Stark shift of 2,5-dihydro-1H-germole at 50 kV/cm

Treat 2,5-dihydro-1H-germole (SMILES C1=C[CH2][GeH2][CH2]1) as a rigid rotor with principal axes a, b and c, ignoring nuclear spin. Its calculated dipole (B3LYP/def2-SVPD) is 0.28 D along the a axis. With no angular momentum about the field, a state is a function of the field's direction n = (x, y, z) in the frame (a, b, c). In GHz, with its rounded rotational constants, a coupling of 0.5034 per D·kV/cm and L = −i n×∇ on the unit sphere,

H = 5.73 L_x² + 3.02 L_y² + 2.08 L_z² − 7.05x.

Bound its lowest eigenvalue E, and how well 50 kV/cm orients the dipole. All claims are about this model, not about experiment.

Bounds, including derived ones and any figure marked "at least", are rounded outwards (lower ones down, upper ones up). Gaps and percentages come from the printed bounds.

The field term alone gives E ≥ −7.05. To use the kinetic energy, take Barta's bound E ≥ min Hψ/ψ with ψ = exp(k·n). The linear part of this local energy is (5.1k_x − 7.05)x, when k_y = k_z = 0, and the rest is −5.73(n×k)_x² − 3.02(n×k)_y² − 2.08(n×k)_z². Cancelling the linear part, with k ≈ (1.38, 0, 0), proves E ≥ −5.78. The better choice k = (0.85, 0, 0) has

Hψ/ψ ≈ −2.715x − 1.5028y² − 2.182z².

Add 2.182(x² + y² + z² − 1), which is zero, and complete the squares:

2.182(x − 0.6221)² + 0.6792y² + 5×10⁻⁵ z² − 3.0265.

Done in exact fractions, this gives E ≥ −3.027.

From above, k = (1.06, 0, 0) has |⟨n⟩| = coth 2|k| − 1/(2|k|) = 0.557538, with |k| = 1.06000, and energy (0.557538/1.06000)(2.55·1.06² − 7.05·1.06). Hence E ≤ −2.423.

For a convergent ladder, keep the spherical harmonics up to J, and within the rest replace the field term by its minimum, −7.05. That lowers H and leaves only shell J + 1 coupled; higher shells lie above 2.08(J + 2)(J + 3) − 7.05. At J = 0 the coupled levels solve E = −7.05²/[3(−1.950 − E)], the rest of shell 1 lies at 0.760 and 1.700, and the bound is the least of all these.

J | lower | Ritz (upper) | gap/|E| | time
0 | −5.2 | 0 | 213% | 8 ms
1 | −2.58 | −2.25 | 13% | 7 ms
2 | −2.4460 | −2.4402 | 0.24% | 6 ms
3 | −2.444716 | −2.444675 | 0.0017% | 7 ms
4 | −2.4447099 | −2.4447097 | 8.2×10⁻⁶% | 8 ms

So the exponentials miss E by 24% from below and 0.89% from above, and the ladder passes them at J = 1 and J = 2. Second-order perturbation theory, −(7.05²/5.1)/3 = −3.249, is too low by at least 0.80. Harmonic libration about the field, with quanta 5.416 and 6.525, gives half their sum less 7.05, or −1.08, too high by at least 1.3.

E is concave in the field, and its slope against the relative field is −7.05⟨cos⟩, for the angle between dipole and field. At 49.5 and 50.5 kV/cm it is at least −2.40517 and −2.48442, against at most −2.4447 midway. So (−2.40517 + 2.4447)/0.01 ≤ 7.05⟨cos⟩ ≤ (−2.4447 + 2.48442)/0.01, and for 2,5-dihydro-1H-germole ⟨cos⟩ lies in [0.5607, 0.5635]. The next eigenvalue of this H, 5.1 above E without a field, lies in [6.200325, 6.200330] by the last row's matrices, which is 8.64503 to 8.64504 above it.

Gaps and ratios use the printed bounds unless stated. Intermediate decimals and uncertified values are each rounded from full precision. The comparisons with E use the table's best bounds, which are tighter than the worked exponentials'.